Is Seidl's plan optimal for two electrons with a softened Coulomb repulsion?

On a continuous line, the unit cells from x = 0 to 7 have constant densities ρ = A 0.1, B 0.15, C 0.25, D 0.55, E 0.55, F 0.25, G 0.15. Pairs at distance d repel with w = 1/√(d² + 20.25). V is the least mean repulsion of any plan, a joint distribution of the 2 positions with density ρ.

Bounds on V are rounded outwards (lower ones down, upper ones up), and percentages come from the printed numbers. Numbers after “at least” are rounded down, and those after “within” up, as is the constant κ.

With ∫xρ = 7.65 and ∫x²ρ ≈ 33.87, the mean d² of a pair is at most 2(33.87 − 58.52/2) = 9.22, which would need a fixed centre of mass. As w is falling and convex in d², V ≥ 0.184.

The running totals of ρ are 0.1, 0.25, 0.5, 1.05, 1.6, 1.85, 2. Seidl's plan puts particles where they reach t and t + 1, for t uniform in (0, 1), moving linearly through
t | positions | repulsion, at the unrounded positions
0 | 0, 3.91 | 0.168
0.05 | 0.5, 4 | 0.175
0.1 | 1, 4.09 | 0.183
0.25 | 2, 4.36 | 0.197
0.5 | 3, 4.82 | 0.206
0.6 | 3.18, 5 | 0.206
0.85 | 3.64, 6 | 0.197
1 | 3.91, 7 | 0.183
Integrating over t gives V ≤ 0.19589253. The plan would be optimal if w were convex in d, but w is concave below d ≈ 3.18. The tangent at d = 5.73 stays under w down to 0, and using it on that stretch makes w convex and gives V ≥ 0.18665694. The two differ because neighbours come within 1.82.

A plan on cell centres becomes a continuous one, with the same distances, when all particles slide together across their cells. This one gives V ≤ 0.19366:
probability | cells | d | repulsion, rounded
0.1 | AE | 4 | 0.16609
0.15 | BF | 4 | 0.16609
0.1 | CF | 3 | 0.18490
0.15 | CG | 4 | 0.16609
0.05 | DD | 0 | 0.22222
0.45 | DE | 1 | 0.21693

For a lower bound, take any plan and round each coordinate up or down at random, independently and without bias, to a mesh of spacing h. That adds a variance of h²/6 on average, so if w″ ≤ κ the repulsion rises by at most κh²/6 for each pair. Here w″ peaks at d² = 30.375, and κ = 0.00223 suffices. Whatever the plan, each cell's weight goes equally to its ends, giving node occupations m. So for any potential u on the nodes, the rounded plan costs at least the mesh bound, Σmu + min(repulsion − Σu), minimized over all their configurations. For h = 1, with an optimal u rounded:
x = 0, 1, 2, 3, 4, 5, 6, 7: m = 0.05, 0.125, 0.2, 0.4, 0.55, 0.4, 0.2, 0.075; u = 0, 0.01743, 0.0356, 0.05441, 0.0597, 0.04584, 0.02767, 0.00886
Rounded down, Σmu is 0.088432 and the minimum is 0.102818, with particles at 0 and 5.

Finer meshes, with upper bounds from sliding plans across cells of side h (the best of which stands for V in gap/V), give
h | nodes | mesh bound | κh²/6, rounded up | V ≥ | V ≤ | gap/V | time
1 | 8 | 0.19125 | 0.00038 | 0.19087 | 0.19366 | 1.4% | 0.01 s
1/2 | 15 | 0.19220 | 0.00010 | 0.19210 | 0.19282 | 0.37% | <0.01 s
1/4 | 29 | 0.192386 | 0.000024 | 0.192362 | 0.192540 | 0.092% | 0.01 s
1/8 | 57 | 0.192438 | 0.000006 | 0.192432 | 0.192477 | 0.023% | 0.02 s
1/16 | 113 | 0.1924486 | 0.0000015 | 0.1924471 | 0.1924582 | 0.0058% | 0.04 s
1/32 | 225 | 0.19245269 | 0.00000037 | 0.19245232 | 0.19245507 | 0.0014% | 0.1 s

In the finest mesh plan, particles can coincide, and the centre of mass has variance 0.25, against 0.80 in Seidl's. A particle's mean distance to its nearest neighbour, by its cell, is (uncertified)
cell | A | B | C | D | E | F | G
Seidl's plan | 3.50 | 2.73 | 2.09 | 2.36 | 2.32 | 2.09 | 2.73
mesh plan | 4.45 | 3.89 | 3.65 | 0.83 | 1.54 | 3.85 | 3.89

The best of these bounds are 0.19245232 ≤ V ≤ 0.19245507, so Seidl's plan is too high by at least 1.7%. Changing the range in w = 1/√(d² + s), and taking the better of the mesh h = 1/16 and the bounds from Seidl's plan:
s | V ≥ | V ≤ | Seidl's plan | which is
2.25 | 0.360060 | 0.360093 | 0.360093 | within 0.0092%, but not proved optimal
6.25 | 0.28858 | 0.28863 | 0.29026 | too high by at least 0.56%
49 | 0.1328 | 0.1329 | 0.1350 | too high by at least 1.5%
182.25 | 0.072377 | 0.072379 | 0.072889 | too high by at least 0.70%